# Superexchange as a rigorous lower bound: one Si–H σ bond and one unpaired electron of the radical [CH]=C[SiH3] with its Si–H8 bond stretched to 2.35 Å

The radical C₂H₅Si (SMILES [CH]=C[SiH3], with its heavy atoms numbered from the left), with its Si–H8 bond stretched from 1.46 to 2.35 Å. We keep 3 electrons in 3 atom-centred combinations of ROHF/cc-pVDZ orbitals of the doublet, and freeze the other 28. They are 1 = sp(Si→H8), 2 = s(H8), 3 = sp(C1). Only the Coulomb integrals (pp|qq) are kept, and the mean field of the others is included in h.

H = Σ h_pq E_pq + ½ Σ (pq|rs) (E_pq E_rs − δ_qr E_ps), where E_pq = a†_p↑ a_q↑ + a†_p↓ a_q↓. It is defined by these rounded integrals, in units of 10 millihartree, with h_pq = h_qp and (pq|rs) = (qp|rs) = (rs|pq). Any others are zero.
h11 = −76, h22 = −89, h33 = −70, h12 = −11, h13 = −3
(11|11) = 43, (11|22) = 28, (11|33) = 17, (22|22) = 63, (22|33) = 12, (33|33) = 56

Proved bounds are rounded outwards, and the gaps between them come from the printed numbers. Means, estimates and other approximate numbers below are rounded one at a time, so a list of them can miss its exact total in the last digit, and one that shows as zero may just be small. The bounds and gains that are used to compare choices come from unrounded coefficients, so a proof with rounded ones can differ from them. Choices that are combined are tuned again together, so their gains do not simply add.

The aim is to bound the lowest energy E of 3 electrons from below, starting from the limit of weak hopping. Write n_p = E_pp, T_pq = E_pq + E_qp and S_p for the spin in orbital p, with numbers in place of subscripts, as in T12.

## Charges, spins and hops

H = D − 11 T12 − 3 T13,
where D depends only on the occupations. It is Σ h_pp n_p, plus (pp|pp) for each doubly occupied orbital, plus (pp|qq) n_p n_q for each p < q.

Writing the occupations of orbitals 1 to 3 in a row, D is lowest for 111, where it is −178. If the hops t T_pq between two singly occupied orbitals lead to occupations that are higher by Δ and Δ′, second-order perturbation theory lowers their singlet by J ≈ 2t²/Δ + 2t²/Δ′. That is Anderson's superexchange, which is an estimate and not a bound.

| hop | t | rise in D | estimated J |
| --- | --- | --- | --- |
| T12 | −11 | 33 (to 201), 17 (to 021) | 21.57 |
| T13 | −3 | 36 (to 210), 29 (to 012) | 1.12 |

## A trial state

H is small enough to diagonalize numerically, so we use the ground state to choose the total spin and up to six ways to pair the spins. Start from a spin state Φ with the occupations 111, creating the electrons in the order of their orbitals. A bracket [pq] means that the spins of p and q are ↑↓ − ↓↑, and any other lone spin is up. Then mix in the hops, with amplitudes that are tuned between 0 and twice the estimate −t/Δ, and rounded:
Φ = [12]
X = 0.31 E12 + 0.47 E21 + 0.1 E13 + 0.1 E31
ψ = (1 + X + X²/2) Φ
Summing exactly over its determinants gives, for the main couplings and hops,
⟨S1·S2⟩ ≈ −0.54
⟨T12⟩ ≈ 1.74, ⟨T13⟩ ≈ 0.15
The hops contribute −19.62 to its energy and the rest of H −171.84, both rounded up, so E ≤ −191.46.

## Completing the square on each hop

When orbitals p and q hold two electrons, T_pq connects only their singlet |s⟩ to |20⟩ and |02⟩, each with the amplitude √2. For any α, α′ > 0 take the vectors x = α|20⟩ + √2 t|s⟩ and y = α′|02⟩ + √2 t|s⟩. The nonnegative operator xx†/α + yy†/α′ is then that part of t T_pq, plus α|20⟩⟨20| + α′|02⟩⟨02| + J|s⟩⟨s|. When they hold one or three electrons, T_pq has the eigenvalues ±1, so t T_pq + |t| ≥ 0. Altogether,
t T_pq ≥ −F(n_p, n_q) − J |s⟩⟨s|, with J = 2t²/α + 2t²/α′,
where F(2, 0) = α, F(0, 2) = α′, F = |t| when n_p + n_q is odd, and F = 0 otherwise. On singly occupied orbitals |s⟩⟨s| = ¼ − S_p·S_q.

A larger α gives a smaller J, but it is taken from the energy of the ionic occupations, which mustn't sink below the rest. So α can be about Δ, less |t| for each other hop that the transfer leaves with an odd number of electrons, plus the spin energy that the transfer destroys. Occupations with two transfers limit the sum of two α, and at a fixed sum, Σ t²/α is least with each α in proportion to |t|. These values were tuned numerically, and each J is rounded up. To allow for rounding, the tuning for a proof keeps 1.5 millihartree to spare on all the occupations but those of Φ.

| hop | Σ of the sizes of the other hops at its ends | α | α′ | J |
| --- | --- | --- | --- | --- |
| T12 | 3 | 44 | 28 | 14.15 |
| T13 | 11 | 39 | 32 | 1.03 |

Now H is at least D − Σ F plus spin terms. These are −J/4 for each hop whose orbitals are both singly occupied, and the Heisenberg model
14.15 S1·S2 + 1.03 S1·S3

## Bounding the spins

Each S_p·S_q lies between −¾ and ¼, which gives about −11.39. But a spin can't satisfy all its couplings at once, so split the model into clusters and bound each whole. Three spins with the couplings a, b and c have their lowest doublet at −(a + b + c)/4 − ½ √(a² + b² + c² − ab − bc − ca), because adding (a + b + c)/4 leaves an operator whose square is constant on doublets.

- 14.15 S1·S2 + 1.03 S1·S3 has a, b, c = 14.15, 1.03, 0, so the lowest doublet is near −10.63 and the state with all spins up near 3.80. It is at least −10.63.

With −J/4 for each hop between lone spins, summed and rounded down, the spin terms in 111 are at least −10.63 − 3.8 = −14.43.

## Checking the occupations

An empty or doubly occupied orbital has no spin, so it drops out of its clusters, and what is left of each is bounded in the same way, rounding down. What remains is a classical problem: to find the lowest total among the 7 ways to occupy the orbitals. The closest contenders are these.

| occupations | D − D(111) | Σ F | spin terms, at least | total |
| --- | --- | --- | --- | --- |
| 111 | 0 | 0 | −14.43 | −14.43 |
| 021 | 17 | 31 | 0 | −14 |
| 012 | 29 | 43 | 0 | −14 |
| 201 | 33 | 47 | 0 | −14 |
| 210 | 36 | 50 | 0 | −14 |

The other 2 have totals of at least 29. Hence E ≥ −178 − 14.43 = −192.43.

The lower bound is at most 0.97 below the upper bound. Evaluating each nonnegative part in ψ shows where that slack lies.

| part | slack |
| --- | --- |
| the squares for T12 | 0.06 |
| the squares for T13 | 0.70 |
| the bounds on the spin terms | 0.01 |
| occupations whose total isn't the lowest | 0.19 |
| rounding of the total and of the rows above | 0.01 |

## Result

So −192.43 ≤ E ≤ −191.46 is proved for this Hamiltonian. The window is 0.97 wide (about 9.7 millihartree). Diagonalizing in floating point gives E ≈ −191.47, which isn't part of the proof.

# The same method for one C–N π bond and one C–S π bond of the molecule NN=CC=S with the three bonds at C4 each 40° out of plane

The molecule C₂H₄N₂S (SMILES NN=CC=S, with its heavy atoms numbered from the left), with the three bonds at C4 each 40° out of plane. Bond lengths in Å: N2–C3 1.29; C4–S 1.63. We keep 4 electrons in 4 atom-centred combinations of RHF/6-31G orbitals, and freeze the other 42. They are 1 = p(N2), 2 = p(C3), 3 = sp(C4), 4 = p(S). Only the Coulomb integrals (pp|qq) are kept, and the mean field of the others is included in h.

H = Σ h_pq E_pq + ½ Σ (pq|rs) (E_pq E_rs − δ_qr E_ps), where E_pq = a†_p↑ a_q↑ + a†_p↓ a_q↓. It is defined by these rounded integrals, in millihartree, with h_pq = h_qp and (pq|rs) = (qp|rs) = (rs|pq). Any others are zero.
h11 = −1233, h22 = −1330, h33 = −1330, h44 = −1122, h12 = −181, h13 = −14, h14 = 15, h23 = 109, h24 = −91, h34 = 96
(11|11) = 720, (11|22) = 350, (11|33) = 204, (11|44) = 171, (22|22) = 606, (22|33) = 291, (22|44) = 251, (33|33) = 637, (33|44) = 267, (44|44) = 485

The aim is to bound the lowest energy E of 4 electrons from below, starting from the limit of weak hopping.

## Charges, spins and hops

H = D − 181 T12 − 14 T13 + 15 T14 + 109 T23 − 91 T24 + 96 T34,
where D depends only on the occupations. It is Σ h_pp n_p, plus (pp|pp) for each doubly occupied orbital, plus (pp|qq) n_p n_q for each p < q.

Writing the occupations of orbitals 1 to 4 in a row, D is lowest for 1111, where it is −3481.

| hop | t | rise in D | estimated J |
| --- | --- | --- | --- |
| T12 | −181 | 300 (to 2011), 326 (to 0211) | 419.4 |
| T13 | −14 | 576 (to 2101), 373 (to 0121) | 1.7 |
| T14 | 15 | 474 (to 2110), 389 (to 0112) | 2.1 |
| T23 | 109 | 445 (to 1201), 216 (to 1021) | 163.4 |
| T24 | −91 | 350 (to 1210), 239 (to 1012) | 116.6 |
| T34 | 96 | 235 (to 1120), 353 (to 1102) | 130.6 |

## A trial state

H is small enough to diagonalize numerically, so we use the ground state to choose the total spin and up to six ways to pair the spins. Start from a spin state Φ with the occupations 1111, creating the electrons in the order of their orbitals. A bracket [pq] means that the spins of p and q are ↑↓ − ↓↑. Then mix in the hops, with amplitudes that are tuned between 0 and twice the estimate −t/Δ, and rounded:
Φ = [12][34]
X = 0.46 E12 + 0.38 E21 + 0.05 E13 − 0.06 E14 − 0.26 E23 − 0.11 E32 + 0.33 E24 + 0.03 E42 − 0.36 E34 − 0.25 E43
ψ = (1 + X + X²/2) Φ
Summing exactly over its determinants gives, for the main couplings and hops,
⟨S1·S2⟩ ≈ −0.51, ⟨S2·S3⟩ ≈ −0.01, ⟨S2·S4⟩ ≈ 0.00, ⟨S3·S4⟩ ≈ −0.57
⟨T12⟩ ≈ 1.66, ⟨T23⟩ ≈ −0.41, ⟨T24⟩ ≈ 0.32, ⟨T34⟩ ≈ −1.43
The hops contribute −519.8 to its energy and the rest of H −3329.9, both rounded up, so E ≤ −3849.7.

## Completing the square on each hop

These values were tuned numerically, and each J is rounded up.

| hop | Σ of the sizes of the other hops at its ends | α | α′ | J |
| --- | --- | --- | --- | --- |
| T12 | 229 | 433 | 459 | 294.1 |
| T13 | 401 | 68 | 54 | 13.1 |
| T14 | 382 | 61 | 48 | 16.8 |
| T23 | 382 | 334 | 320 | 145.4 |
| T24 | 401 | 342 | 328 | 99 |
| T34 | 229 | 215 | 333 | 141.1 |

Now H is at least D − Σ F plus spin terms. These are −J/4 for each hop whose orbitals are both singly occupied, and the Heisenberg model
294.1 S1·S2 + 13.1 S1·S3 + 16.8 S1·S4 + 145.4 S2·S3 + 99 S2·S4 + 141.1 S3·S4

## Bounding the spins

Each S_p·S_q lies between −¾ and ¼, which gives about −532.1. But a spin can't satisfy all its couplings at once, so split the model into clusters and bound each whole. The formula for three spins also gives the lowest singlet of four spins, with a, b, c = J12 + J34, J13 + J24, J14 + J23 in terms of their couplings. Every level of four spins that isn't a singlet appears among the four states with one spin down.

- 294.1 S1·S2 + 13.1 S1·S3 + 16.8 S1·S4 + 145.4 S2·S3 + 99 S2·S4 + 141.1 S3·S4 has a, b, c = 435.2, 112.1, 162.2, so the lowest singlet is near −328.0, the lowest state with one spin down near −209.9 and the state with all spins up near 177.4. It is at least −328.

With −J/4 for each hop between lone spins, summed and rounded down, the spin terms in 1111 are at least −328 − 177.4 = −505.4.

## Checking the occupations

What remains is a classical problem: to find the lowest total among the 19 ways to occupy the orbitals. The closest contenders are these.

| occupations | D − D(1111) | Σ F | spin terms, at least | total |
| --- | --- | --- | --- | --- |
| 1111 | 0 | 0 | −505.4 | −505.4 |
| 1021 | 216 | 702 | −16.8 | −502.8 |
| 1120 | 235 | 444 | −294.2 | −503.2 |
| 1012 | 239 | 729 | −13.2 | −503.2 |
| 2011 | 300 | 662 | −141.2 | −503.2 |
| 0211 | 326 | 688 | −141.2 | −503.2 |
| 1102 | 353 | 562 | −294.2 | −503.2 |
| 0220 | 568 | 1070 | 0 | −502 |
| 2002 | 660 | 1162 | 0 | −502 |
| 0202 | 672 | 1174 | 0 | −502 |

The other 9 have totals of at least −501. Hence E ≥ −3481 − 505.4 = −3986.4.

The lower bound is at most 136.7 below the upper bound.

| part | slack |
| --- | --- |
| the squares for T12 | 21.1 |
| the squares for T23 | 32.2 |
| the squares for T24 | 35.0 |
| the squares for T34 | 18.9 |
| the squares for the weaker hops | 11.1 |
| the bounds on the spin terms | 0.7 |
| occupations whose total isn't the lowest | 17.6 |
| rounding of the total and of the rows above | 0.1 |

## Letting α depend on the other orbitals

A transfer can cost much less once other electrons have moved, and a single α has to respect the cheapest case. The least rise in D for each of the main hops between lone spins, first from 1111 and then from any occupations with one electron at each of its ends, is: T12, 300 and 293; T13, 373 and 218; T14, 389 and 227; T23, 216 and 54; T24, 239 and 84; T34, 235 and 228.

The other orbitals' occupations commute with T_pq, so its squares may depend on them. When they differ from those in 1111, use other values β and β′ in place of α and α′. The singlet then costs 2t²/β + 2t²/β′, and any excess over J, rounded up, becomes F(1, 1).

With everything optimized again and nothing rounded, the bound would be about −3984.6 without any β. From there, using β for one hop would gain (computed, not proved): T12, 0.1; T13, 0.7; T14, 1.4; T23, 3.1; T24, 1.1; T34, 0.3. Doing it for all of these would gain 4.1. That is too little of the gap of 136.7 to be worth a second proof.

## Result

So −3986.4 ≤ E ≤ −3849.7 is proved for this Hamiltonian. The window is 136.7 millihartree wide. Diagonalizing in floating point gives E ≈ −3863.0, which isn't part of the proof.

# The same method for 6 electrons in 5 orbitals of the molecule C=[Si](N)O with its Si–N bond stretched to 2.80 Å

The molecule CH₅NOSi (SMILES C=[Si](N)O), with its Si–N bond stretched from 1.70 to 2.80 Å. Bond lengths in Å: C–Si 1.76. We keep 6 electrons in 5 atom-centred combinations of RHF/6-31G orbitals, and freeze the other 34. They are 1 = sp(N), 2 = sp(Si→N), 3 = sp(N→Si), 4 = p(C), 5 = p(Si). Only the Coulomb integrals (pp|qq) and the larger exchange integrals (pq|pq) are kept, and the mean field of the others is included in h.

H = Σ h_pq E_pq + ½ Σ (pq|rs) (E_pq E_rs − δ_qr E_ps), where E_pq = a†_p↑ a_q↑ + a†_p↓ a_q↓. It is defined by these rounded integrals, in millihartree, with h_pq = h_qp and (pq|rs) = (qp|rs) = (rs|pq). Any others are zero.
h11 = −2293, h22 = −1574, h33 = −2236, h44 = −1312, h55 = −1369, h12 = −44, h13 = −55, h14 = −9, h15 = 27, h23 = −137, h24 = −2, h25 = 27, h34 = −2, h35 = 11, h45 = −104
(11|11) = 719, (11|22) = 243, (11|33) = 571, (11|44) = 124, (11|55) = 183, (22|22) = 448, (22|33) = 279, (22|44) = 216, (22|55) = 345, (33|33) = 664, (33|44) = 145, (33|55) = 202, (44|44) = 573, (44|55) = 254, (55|55) = 386
(13|13) = 49, (25|25) = 34

The aim is to bound the lowest energy E of 6 electrons from below, starting from the limit of weak hopping.

## Charges, spins and hops

An exchange integral K = (pq|pq) contributes −2K S_p·S_q − ½ K n_p n_q, and also moves a pair between the occupations (n_p, n_q) = (2, 0) and (0, 2) with the amplitude K. Adding K to the energy of each of those two makes that pair hopping a square. Dropping these squares leaves
H ≥ D − 44 T12 − 55 T13 − 9 T14 + 27 T15 − 137 T23 − 2 T24 + 27 T25 − 2 T34 + 11 T35 − 104 T45 − 98 S1·S3 − 68 S2·S5,
where D depends only on the occupations. It is Σ h_pp n_p, plus (pp|pp) for each doubly occupied orbital, plus ((pp|qq) − ½ K) n_p n_q for each p < q, less K where they hold (2, 0) or (0, 2).

Writing the occupations of orbitals 1 to 5 in a row, D is lowest for 21111, where it is −6741.

| hop | t | rise in D | estimated J |
| --- | --- | --- | --- |
| T12 | −44 | 417.5 (to 12111) | none |
| T13 | −55 | 78 (to 11211) | none |
| T14 | −9 | 477.5 (to 11121) | none |
| T15 | 27 | 461.5 (to 11112) | none |
| T23 | −137 | 372 (to 22011), 133 (to 20211) | 383.1 |
| T24 | −2 | 416 (to 22101), 173 (to 20121) | 0.1 |
| T25 | 27 | 40 (to 22110), 70 (to 20112) | 57.3 |
| T34 | −2 | 451 (to 21201), 447 (to 21021) | 0.0 |
| T35 | 11 | 164 (to 21210), 433 (to 21012) | 2.0 |
| T45 | −104 | 89 (to 21120), 362 (to 21102) | 302.8 |

## A trial state

H is small enough to diagonalize numerically, so we use the ground state to choose the total spin and up to six ways to pair the spins. Start from a spin state Φ with the occupations 21111, creating the electrons in the order of their orbitals. A bracket [pq] means that the spins of p and q are ↑↓ − ↓↑. Then mix in the hops, with amplitudes that are tuned between 0 and twice the estimate −t/Δ, and rounded:
Φ = 5[23][45] + [24][35]
X = 0.03 E21 + 0.08 E31 + 0.04 E41 − 0.06 E51 + 0.26 E23 + 0.5 E32 + 0.02 E42 − 0.06 E25 − 0.11 E52 + 0.01 E34 + 0.01 E43 − 0.04 E53 + 0.54 E45 + 0.22 E54
ψ = (1 + X + X²/2) Φ
Summing exactly over its determinants gives, for the main couplings and hops,
⟨S2·S3⟩ ≈ −0.54, ⟨S4·S5⟩ ≈ −0.53
⟨T12⟩ ≈ −0.05, ⟨T13⟩ ≈ 0.06, ⟨T23⟩ ≈ 1.64, ⟨T45⟩ ≈ 1.61
The hops contribute −401.7 to its energy and the rest of H −6652.2, both rounded up, so E ≤ −7053.9.

## Completing the square on each hop

These values were tuned numerically, and each J is rounded up.

| hop | Σ of the sizes of the other hops at its ends | α | α′ | J |
| --- | --- | --- | --- | --- |
| T12 | 257 | 78 | 411 | 59.1 |
| T13 | 230 | 33 | 215 | 211.5 |
| T14 | 234 | 28 | 179 | 6.7 |
| T15 | 250 | 23 | 420 | 66.9 |
| T23 | 141 | 499 | 280 | 209.3 |
| T24 | 323 | 28 | 43 | 0.5 |
| T25 | 325 | 44 | 27 | 87.2 |
| T34 | 318 | 4 | 3.3 | 4.5 |
| T35 | 352 | 40 | 211 | 7.2 |
| T45 | 78 | 216 | 437 | 149.7 |

A hop that has an odd number of electrons in 21111 itself would lose a whole |t| there. But its two values of F need only have a product of at least t², so move most of the cost to the other side:
T12: F(1, 2) = 262 and F(2, 1) = 7.4
T13: F(1, 2) = 75 and F(2, 1) = 40.4
T14: F(1, 2) = 34 and F(2, 1) = 2.4
T15: F(1, 2) = 39 and F(2, 1) = 18.7

Now H is at least D − Σ F plus spin terms. These are −J/4 for each hop whose orbitals are both singly occupied, and the Heisenberg model
59.1 S1·S2 + 113.5 S1·S3 + 6.7 S1·S4 + 66.9 S1·S5 + 209.3 S2·S3 + 0.5 S2·S4 + 19.2 S2·S5 + 4.5 S3·S4 + 7.2 S3·S5 + 149.7 S4·S5

## Bounding the spins

In 21111 only orbitals 2, 3, 4 and 5 have spins, so concentrate on the couplings among those, and bound each of the others by itself. Each S_p·S_q lies between −¾ and ¼, which gives about −292.8. But a spin can't satisfy all its couplings at once, so split the model into clusters and bound each whole.

- 209.3 S2·S3 + 0.5 S2·S4 + 19.2 S2·S5 + 4.5 S3·S4 + 7.2 S3·S5 + 149.7 S4·S5 has a, b, c = 359, 7.7, 23.7, so the lowest singlet is near −269.4, the lowest state with one spin down near −119.9 and the state with all spins up near 97.6. It is at least −269.4.

With −J/4 for each hop between lone spins, summed and rounded down, the spin terms in 21111 are at least −269.4 − 114.6 = −384.

## Checking the occupations

What remains is a classical problem: to find the lowest total among the 45 ways to occupy the orbitals. The closest contenders are these.

| occupations | D − D(21111) | Σ F | spin terms, at least | total |
| --- | --- | --- | --- | --- |
| 21111 | 0 | 68.9 | −384 | −452.9 |
| 11211 | 78 | 225 | −305.1 | −452.1 |
| 21120 | 89 | 328.8 | −209.4 | −449.2 |
| 10212 | 131 | 573 | −6.8 | −448.8 |
| 11220 | 169 | 558 | −59.2 | −448.2 |
| 10221 | 236 | 618 | −67 | −449 |
| 20202 | 406 | 854 | 0 | −448 |
| 12120 | 419.5 | 733 | −138.1 | −451.6 |
| 22002 | 789 | 1236 | 0 | −447 |
| 02202 | 1068 | 1515 | 0 | −447 |

The other 35 have totals of at least −446.3. Hence E ≥ −6741 − 452.9 = −7193.9.

The lower bound is at most 140.0 below the upper bound.

| part | slack |
| --- | --- |
| the squares for T12 | 24.2 |
| the squares for T13 | 28.5 |
| the squares for T23 | 13.8 |
| the squares for T45 | 8.0 |
| the squares for the weaker hops | 45.7 |
| the squares for pair hopping | 4.0 |
| the bounds on the spin terms | 3.4 |
| occupations whose total isn't the lowest | 12.3 |
| rounding of the total and of the rows above | 0.1 |

## Letting α depend on the other orbitals

The least rise in D for each of the main hops between lone spins, first from 21111 and then from any occupations with one electron at each of its ends, is: T23, 133 and −754; T24, 173 and 113; T25, 40 and −75; T34, 447 and −432; T35, 164 and −804; T45, 89 and 0.

The other orbitals' occupations commute with T_pq, so its squares may depend on them. When they differ from those in 21111, use other values β and β′ in place of α and α′.

With everything optimized again and nothing rounded, the bound would be about −7191.5 without any β. From there, using β for one hop would gain (computed, not proved): T23, 6.7; T24, 0.0; T25, 0.8; T34, 1.0; T35, 0.7; T45, 3.0. Doing it for all of these would gain 8.2. That is too little of the gap of 140.0 to be worth a second proof.

## Result

So −7193.9 ≤ E ≤ −7053.9 is proved for this Hamiltonian. The window is 140.0 millihartree wide. Diagonalizing in floating point gives E ≈ −7067.3, which isn't part of the proof.

# The same method for the π electrons of the molecule B=CC(=C)F with its B–C2 bond stretched to 2.00 Å

The molecule C₃H₄BF (SMILES B=CC(=C)F, with its heavy atoms numbered from the left), with its B–C2 bond stretched from 1.39 to 2.00 Å. Bond lengths in Å: C3–C4 1.33. We keep 6 electrons in 5 atom-centred combinations of RHF/6-31G orbitals, and freeze the other 30. They are 1 = p(B), 2 = p(C2), 3 = p(C3), 4 = p(C4), 5 = p(F). Only the Coulomb integrals (pp|qq) are kept, and the mean field of the others is included in h.

H = Σ h_pq E_pq + ½ Σ (pq|rs) (E_pq E_rs − δ_qr E_ps), where E_pq = a†_p↑ a_q↑ + a†_p↓ a_q↓. It is defined by these rounded integrals, in millihartree, with h_pq = h_qp and (pq|rs) = (qp|rs) = (rs|pq). Any others are zero.
h11 = −1098, h22 = −1604, h33 = −1949, h44 = −1508, h55 = −2463, h12 = −60, h13 = 6, h14 = 3, h15 = −3, h23 = −128, h24 = 17, h25 = 9, h34 = −152, h35 = −120, h45 = 12
(11|11) = 466, (11|22) = 243, (11|33) = 164, (11|44) = 119, (11|55) = 157, (22|22) = 589, (22|33) = 313, (22|44) = 197, (22|55) = 211, (33|33) = 656, (33|44) = 333, (33|55) = 346, (44|44) = 598, (44|55) = 216, (55|55) = 918

The aim is to bound the lowest energy E of 6 electrons from below, starting from the limit of weak hopping.

## Charges, spins and hops

H = D − 60 T12 + 6 T13 + 3 T14 − 3 T15 − 128 T23 + 17 T24 + 9 T25 − 152 T34 − 120 T35 + 12 T45,
where D depends only on the occupations. It is Σ h_pp n_p, plus (pp|pp) for each doubly occupied orbital, plus (pp|qq) n_p n_q for each p < q.

Writing the occupations of orbitals 1 to 5 in a row, D is lowest for 11112, where it is −6938.

| hop | t | rise in D | estimated J |
| --- | --- | --- | --- |
| T12 | −60 | 394 (to 20112), 175 (to 02112) | 59.4 |
| T13 | 6 | 491 (to 21012), 303 (to 01212) | 0.4 |
| T14 | 3 | 516 (to 21102), 310 (to 01122) | 0.1 |
| T15 | −3 | 666 (to 21111) | none |
| T23 | −128 | 294 (to 12012), 325 (to 10212) | 212.3 |
| T24 | 17 | 390 (to 12102), 403 (to 10122) | 2.9 |
| T25 | 9 | 564 (to 12111) | none |
| T34 | −152 | 303 (to 11202), 285 (to 11022) | 314.6 |
| T35 | −120 | 478 (to 11211) | none |
| T45 | 12 | 570 (to 11121) | none |

## A trial state

H is small enough to diagonalize numerically, so we use the ground state to choose the total spin and up to six ways to pair the spins. Start from a spin state Φ with the occupations 11112, creating the electrons in the order of their orbitals. A bracket [pq] means that the spins of p and q are ↑↓ − ↓↑. Then mix in the hops, with amplitudes that are tuned between 0 and twice the estimate −t/Δ, and rounded:
Φ = 10[12][34] − 3[13][24]
X = 0.14 E12 + 0.31 E21 − 0.02 E13 − 0.01 E14 − 0.02 E41 + 0.36 E23 + 0.33 E32 − 0.08 E42 − 0.03 E25 + 0.38 E34 + 0.43 E43 + 0.26 E35 − 0.04 E45
ψ = (1 + X + X²/2) Φ
Summing exactly over its determinants gives, for the main couplings and hops,
⟨S1·S2⟩ ≈ −0.54, ⟨S2·S3⟩ ≈ −0.17, ⟨S3·S4⟩ ≈ −0.44
⟨T12⟩ ≈ 1.04, ⟨T23⟩ ≈ 0.79, ⟨T34⟩ ≈ 1.48, ⟨T35⟩ ≈ 0.39
The hops contribute −441.31 to its energy and the rest of H −6805.99, both rounded up, so E ≤ −7247.3.

## Completing the square on each hop

These values were tuned numerically, and each J is rounded up.

| hop | Σ of the sizes of the other hops at its ends | α | α′ | J |
| --- | --- | --- | --- | --- |
| T12 | 166 | 197 | 145 | 86.3 |
| T13 | 466 | 242 | 146 | 0.8 |
| T14 | 250 | 10 | 5.9 | 4.9 |
| T15 | 210 | 37 | 1.5 | 12.5 |
| T23 | 364 | 257 | 350 | 221.2 |
| T24 | 364 | 194 | 139 | 7.2 |
| T25 | 340 | 349 | 6.2 | 26.6 |
| T34 | 286 | 489 | 356 | 224.3 |
| T35 | 310 | 1512 | 63 | 476.2 |
| T45 | 304 | 215 | 12 | 25.4 |

A hop that has an odd number of electrons in 11112 itself would lose a whole |t| there. But its two values of F need only have a product of at least t², so move most of the cost to the other side:
T15: F(2, 1) = 11 and F(1, 2) = 0.9
T25: F(2, 1) = 64 and F(1, 2) = 1.3
T35: F(2, 1) = 452 and F(1, 2) = 31.9
T45: F(2, 1) = 77 and F(1, 2) = 1.9

Now H is at least D − Σ F plus spin terms. These are −J/4 for each hop whose orbitals are both singly occupied, and the Heisenberg model
86.3 S1·S2 + 0.8 S1·S3 + 4.9 S1·S4 + 12.5 S1·S5 + 221.2 S2·S3 + 7.2 S2·S4 + 26.6 S2·S5 + 224.3 S3·S4 + 476.2 S3·S5 + 25.4 S4·S5

## Bounding the spins

In 11112 only orbitals 1, 2, 3 and 4 have spins, so concentrate on the couplings among those, and bound each of the others by itself. Each S_p·S_q lies between −¾ and ¼, which gives about −408.5. But a spin can't satisfy all its couplings at once, so split the model into clusters and bound each whole.

- 86.3 S1·S2 + 0.8 S1·S3 + 4.9 S1·S4 + 221.2 S2·S3 + 7.2 S2·S4 + 224.3 S3·S4 has a, b, c = 310.6, 8, 226.1, so the lowest singlet is near −271.4, the lowest state with one spin down near −208.2 and the state with all spins up near 136.2. It is at least −271.4.

With −J/4 for each hop between lone spins, summed and rounded down, the spin terms in 11112 are at least −271.4 − 136.2 = −407.6.

## Checking the occupations

What remains is a classical problem: to find the lowest total among the 45 ways to occupy the orbitals. The closest contenders are these.

| occupations | D − D(11112) | Σ F | spin terms, at least | total |
| --- | --- | --- | --- | --- |
| 11112 | 0 | 36 | −407.6 | −443.6 |
| 11202 | 303 | 657.2 | −86.4 | −440.6 |
| 02022 | 389 | 828.4 | 0 | −439.4 |
| 02202 | 549 | 987.5 | 0 | −438.5 |
| 12111 | 564 | 269 | −740.1 | −445.1 |
| 11121 | 570 | 249 | −765.9 | −444.9 |
| 20202 | 626 | 1064.2 | 0 | −438.2 |
| 20211 | 777 | 1191 | −25.5 | −439.5 |
| 12201 | 853 | 1280 | −12.6 | −439.6 |
| 20220 | 2012 | 2450 | 0 | −438 |

The other 35 have totals of at least −414.1. Hence E ≥ −6938 − 445.1 = −7383.1.

The lower bound is at most 135.8 below the upper bound.

| part | slack |
| --- | --- |
| the squares for T12 | 23.4 |
| the squares for T23 | 33.9 |
| the squares for T34 | 15.0 |
| the squares for T35 | 2.9 |
| the squares for the weaker hops | 21.8 |
| the bounds on the spin terms | 4.5 |
| occupations whose total isn't the lowest | 34.3 |

## Letting α depend on the other orbitals

The least rise in D for each of the main hops between lone spins, first from 11112 and then from any occupations with one electron at each of its ends, is: T12, 175 and 104; T13, 303 and 159; T14, 310 and 95; T23, 294 and 79; T24, 390 and 246; T34, 285 and 204.

The other orbitals' occupations commute with T_pq, so its squares may depend on them. When they differ from those in 11112, use other values β and β′ in place of α and α′.

With everything optimized again and nothing rounded, the bound would be about −7379.9 without any β. From there, using β for one hop would gain (computed, not proved): T12, 22.0; T13, 0.0; T14, 2.9; T23, 45.7; T24, 0.1; T34, 19.8. Doing it for all of these would gain 49.9. A hop can help with others though not alone, so start from all of them, and leave out each in turn, smallest gain first, if nine tenths of that total remains. Do it for T23.

| hop | α | α′ | J | β, β′ and F(1, 1) |
| --- | --- | --- | --- | --- |
| T12 | 306 | 152 | 70.9 | none |
| T13 | 222 | 201 | 0.7 | none |
| T14 | 26 | 8.9 | 2.8 | none |
| T15 | 42 | 2.3 | 8.3 | none |
| T23 | 360 | 463 | 161.8 | 166, 200, 199.5 |
| T24 | 115 | 147 | 9 | none |
| T25 | 287 | 15 | 11.4 | none |
| T34 | 462 | 367 | 226 | none |
| T35 | 1571 | 86 | 353.3 | none |
| T45 | 139 | 10 | 30.9 | none |

T15: F(2, 1) = 12 and F(1, 2) = 0.8
T25: F(2, 1) = 140 and F(1, 2) = 0.6
T35: F(2, 1) = 441 and F(1, 2) = 32.7
T45: F(2, 1) = 39 and F(1, 2) = 3.7

The clusters become
- 70.9 S1·S2 + 0.7 S1·S3 + 2.8 S1·S4 + 161.8 S2·S3 + 9 S2·S4 + 226 S3·S4 has a, b, c = 296.9, 9.7, 164.6, so the lowest singlet is near −242.3, the lowest state with one spin down near −182.1 and the state with all spins up near 117.8. It is at least −242.3.

With −J/4 for each hop between lone spins, summed and rounded down, the spin terms in 11112 are at least −242.3 − 117.8 = −360.1.

| occupations | D − D(11112) | Σ F | spin terms, at least | total |
| --- | --- | --- | --- | --- |
| 11112 | 0 | 37.8 | −360.1 | −397.9 |
| 02112 | 175 | 344.7 | −226 | −395.7 |
| 11022 | 285 | 608.4 | −71 | −394.4 |
| 12012 | 294 | 685.5 | −2.8 | −394.3 |
| 11202 | 303 | 627.4 | −71 | −395.4 |
| 10212 | 325 | 717.5 | −2.8 | −395.3 |
| 12111 | 564 | 345 | −619.6 | −400.6 |
| 11121 | 570 | 410.5 | −559.9 | −400.4 |
| 12201 | 853 | 1239 | −8.4 | −394.4 |
| 12210 | 1716 | 2108 | −2.8 | −394.8 |

The other 35 have totals of at least −394. Hence E ≥ −6938 − 400.6 = −7338.6.

The lower bound is at most 91.3 below the upper bound.

| part | slack |
| --- | --- |
| the squares for T12 | 14.3 |
| the squares for T23 | 22.3 |
| the squares for T34 | 14.9 |
| the squares for T35 | 4.8 |
| the squares for the weaker hops | 21.8 |
| the bounds on the spin terms | 2.5 |
| occupations whose total isn't the lowest | 10.7 |

## Result

So −7338.6 ≤ E ≤ −7247.3 is proved for this Hamiltonian. The window is 91.3 millihartree wide. Diagonalizing in floating point gives E ≈ −7258.7, which isn't part of the proof.